Relaxation of a shock in a biased exclusion process with up to 2 particles a site

A particle hops from a site with a to a neighbour with b at rate u(a)v(b) times 9/10 to the right and 1/10 to the left, where u(1…2) = 3, 2 and v(0…1) = 1, 4. Detailed balance makes minus the generator similar to a symmetric H = Σhᵢ on the infinite chain. Bound Δ, the infimum of its positive spectrum over finite changes to the empty chain, the full chain and the kink that is empty on the left and full on the right.

All bounds are rounded outwards (lower ones down, upper ones up). The percentage width comes from the printed bounds, as does the percentage after “more than”, which is rounded up.

By occupations, minus the generator has these nonzero blocks on one bond:
01 10: [[3,−3], [−27,27]]/10, eigenvalues 0, 3
02 11 20: [[1,−1,0], [−54,60,−6], [0,−9,9]]/5, characteristic polynomial x(25x² − 350x + 501), eigenvalues 0, (35 − 2√181)/5, (35 + 2√181)/5
12 21: [[4,−4], [−36,36]]/5, eigenvalues 0, 8
The largest eigenvalue of any block is at most 62/5. The slowest blocks on two bonds are
001 010 100: [[3,−3,0], [−27,30,−3], [0,−27,27]]/10, eigenvalues 0, 21/10, 39/10
002 011 020 101 110 200: [[2,−2,0,0,0,0], [−108,123,−12,−3,0,0], [0,−18,20,0,−2,0], [0,−27,0,30,−3,0], [0,0,−108,−27,147,−12], [0,0,0,0,−18,18]]/10, eigenvalues 0, 1.46, 1.80, 2.90, 12.7, …
012 021 102 111 120 201 210: [[11,−8,−3,0,0,0,0], [−72,74,0,−2,0,0,0], [−27,0,29,−2,0,0,0], [0,−108,−108,240,−12,−12,0], [0,0,0,−18,26,0,−8], [0,0,0,−18,0,21,−3], [0,0,0,0,−72,−27,99]]/10, eigenvalues 0, 1.50, 2.21, 3.08, 8.10, …
022 112 121 202 211 220: [[1,−1,0,0,0,0], [−54,64,−4,−6,0,0], [0,−36,40,0,−4,0], [0,−9,0,10,−1,0], [0,0,−36,−54,96,−6], [0,0,0,0,−9,9]]/5, eigenvalues 0, 1.53, 1.81, 6.78, 13.9, …
122 212 221: [[4,−4,0], [−36,40,−4], [0,−36,36]]/5, eigenvalues 0, 28/5, 52/5

Upper bounds. A lone particle or hole has the band w(1 − (3/5)cos k), with w = 3 or 8, so Δ ≤ 6/5. A kink's sector has exactly one zero mode, so by min–max the second level of any truncation is at least Δ. The configurations …0022…, …001122…, …0010122…, …002022…, …0012122… give [[2,−2,0,0,0], [−108,131,−3,−12,−8], [0,−27,41,0,0], [0,−18,0,22,0], [0,−72,0,0,91]]/10, whose lowest level is about 0.00842 and whose second is at most 2.01. A droplet, a few particles in the empty chain or holes in the full one, has no zero mode, so its first level counts. It is taken up to translation, at k = 0. Keeping more and more configurations:
sector of | configurations kept | Δ ≤ | seconds, including any abandoned larger truncations
…0022… | 5, 19, 147 | 2.01, 1.55, 1.33 | 0.8
…00122… | 6, 22, 164 | 2.42, 1.61, 1.33 | 0.6
…00200… | 3, 5, 9, 15, 31 | 1.34, 1.33, 1.33, 1.33, 1.33 | 0.04
…002100… | 8, 19, 53, 134, 526 | 1.68, 1.63, 1.63, 1.63, 1.63 | 1
…22022… | 3, 5, 9, 15, 31 | 1.49, 1.49, 1.49, 1.49, 1.49 | 0.03
…220122… | 8, 19, 53, 134, 526 | 1.83, 1.82, 1.82, 1.82, 1.82 | 1

Lower bounds. Let εₘ be the least nonzero level of m consecutive terms with open ends. Terms more than 1 apart commute, so their products are ≥ 0, and ‖h‖ ≤ 62/5. Squaring the block and adding its translates, as Knabe did, then gives Δ ≥ (mεₘ − 62/5)/(m − 1), which no length below makes positive. More flexibly, a semidefinite program makes Σᵢⱼhᵢhⱼ/(m − |i − j|) − γΣhᵢ/m + Y⊗1 − 1⊗Y ≥ 0 on the block, where Y acts on the excited states of m − 1 terms, within each class of strings that they connect. Over all translates Y cancels and only distant products are missing, so H² ≥ γH and Δ ≥ γ.
m | largest matrix | εₘ ≥ | particles in it | unknowns in Y | γ | seconds
2 | 7 | 1.455 | 2 | 5 | 0.999 | 0.03
3 | 19 | 1.388 | 2 | 57 | 1.19999 | 0.06
4 | 51 | 1.356 | 2 | – | not run | 0.01
5 | 141 | 1.337 | 2 | – | not run | 0.05
6 | 393 | 1.323 | 2 | – | not run | 0.4

What mattered at m = 3. Each version of that inequality is limited by a worst block state (uncertified), whose products at distance 0, 1, … add up to about the best γ, in units of its energy. With Y = 0 it has 26, 52, 22% of its energy on successive terms, whereas Y forces equal shares.
version | % of its energy in the leading parts of h, by particles n on the bond | products by distance | γ
Y = 0 | n = 2: 91, n = 3: 9 | 2.620, −1.649, 0.001 | 0.971
no products beyond distance 1 | n = 2: 88, n = 1: 8, n = 3: 4 | 2.211, −1.026 | 1.185
full | n = 1: 100 | 3.000, −1.800, ≈0 | 1.19999

So 1.19999 ≤ Δ ≤ 6/5, a width of under 0.001% of the upper bound. No kink or droplet has a positive level more than 0.00084% below the lower of the lone particle's and hole's bands.